(s + p)⊗t₁ᵤ pseudo-Jahn–Teller model: lowest level of a sector

A level |s⟩ (σz = −1) and three degenerate levels |i⟩ (σz = +1) are mixed by three degenerate vibrations aᵢ. Their number of quanta, N = Σaᵢ†aᵢ, has no cut-off, and in units of one quantum
H = N + 0.1σz + Σᵢ(|s⟩⟨i| + |i⟩⟨s|)(aᵢ + aᵢ†).
Enclose the lowest energy E among the states that H connects to |s⟩ with no quanta.

Bounds are rounded outwards (lower ones down, upper ones up). Gaps, misses and percentage errors come from the printed numbers.

Rotations and reflections leave one state for each N: (Σaᵢ†²)ʲ on the starting state for N = 2j, and Σaᵢ†|i⟩⟨s| on that for N = 2j+1. Raising an |s⟩ state gives Σaᵢaᵢ† = N + 3 as the squared norm, and lowering it gives N. In this chain d(n) = ⟨n|H|n⟩ and β(n) = ⟨n−1|H|n⟩², counting sites from 0.
d(2j) = 2j − 0.1, β(2j) = 2j.
d(2j+1) = (2j+1) + 0.1 = 2j + 1.1, β(2j+1) = 2j+3.
Thus d = −0.1, 1.1, 1.9, 3.1, 3.9, 5.1, 5.9, 7.1, … and β = 0, 3, 2, 5, 4, 7, 6, 9, ….

For any weight q > 0, a link can lower the energy by at most qψ(n)² + (β/q)ψ(n−1)², by a completed square. So H ≥ diag R, with R(n) = d(n) − q(n) − β(n+1)/q(n+1) and q(0) = 0. The weights q(2j) = 2j and q(2j+1) = 0.625(2j+3) give
R(2j) = 2j − 0.1 − 2j − 1.6 = −1.7,
R(2j+1) = 2j + 1.1 − 0.625(2j+3) − 1 = 0.75j − 1.775.
So R = −1.7, −1.775, −1.7, −1.025, −1.7, … and E ≥ R(1) = −1.775.

Now keep sites 0 to 7 exact. For the tail, q(2j) = 0.625(2j) and q(2j+1) = 0.625(2j+3) give
R(2j) = 2j − 0.1 − 0.625(2j) − 1.6 = 0.75j − 1.7,
R(2j+1) = 2j + 1.1 − 0.625(2j+3) − 1.6 = 0.75j − 2.375.
Beyond site 7, R(n) ≥ R(9) = 0.625 ≥ x = −1.679, so there the pivots of H − x, eliminated inwards by p(n) = d(n) − x − β(n+1)/p(n+1), are at least q(n). From q(8) = 5, rounding down:
p(7): 8.779 − 8/5 → 7.179
p(6): 7.579 − 9/7.179 → 6.325
p(5): 6.779 − 6/6.325 → 5.83
p(4): 5.579 − 7/5.83 → 4.378
p(3): 4.779 − 4/4.378 → 3.865
p(2): 3.579 − 5/3.865 → 2.285
p(1): 2.779 − 2/2.285 → 1.903
p(0): 1.579 − 3/1.903 → 0.002
All are positive, so E ≥ −1.679. The state ψ = (50, −46, 28, −16, 7, −3, 1) has Σψ² = 5715 and Σdψ² = −250 + 2327.6 + 1489.6 + 793.6 + 191.1 + 45.9 + 5.9 = 4603.7, and the links subtract 2(2300√3 + 1288√2 + 448√5 + 112√4 + 21√7 + 3√6) ≥ 14187.7, so ⟨H⟩ ≤ (4603.7 − 14187.7)/5715 ≤ −1.676.

The coupling lowers the level by S = d(0) − E ≈ 1.58. Each row is a separate certificate, whose pivots keep more digits than the worked ones.
last site kept | lower (pivots) | upper (chain cut there) | gap/S | time
1 | −2.05 | −1.33 | 0.46 | 3 ms
2 | −1.73 | −1.54 | 0.12 | 3 ms
4 | −1.682 | −1.668 | 0.0089 | 3 ms
6 | −1.67767 | −1.67724 | 2.7e-4 | 3 ms
8 | −1.6775260 | −1.6775188 | 4.6e-6 | 4 ms
10 | −1.677523514 | −1.677523438 | 4.8e-8 | 4 ms

The bound −1.775 misses by 6.2% of S, of which 84% is ⟨R⟩ − R(1) and 16% the dropped squares. Uncertified, ⟨N⟩ ≈ 0.833 and ⟨σz⟩ ≈ −0.175.

Second-order perturbation theory about site 0 gives −0.1 − 3/1.2 ≈ −2.600, which is too low by 58% of S. Fourth order adds (3/1.2²)(3/1.2 − 2/2) ≈ 3.125, and the sum, 0.525, is too high by 139% of S.

With the couplings scaled by λ, new round weights, and the miss and S taken from each row's upper bound:
λ | bound from the least R | E | its miss/S
0.25 | −0.350 | [−0.246, −0.245] | 72%
0.5 | −0.6500 | [−0.6083, −0.6082] | 8.2%
1.5 | −3.400 | [−3.102, −3.101] | 10%
2 | −5.300 | [−4.925, −4.924] | 7.8%
3 | −10.600 | [−9.971, −9.970] | 6.4%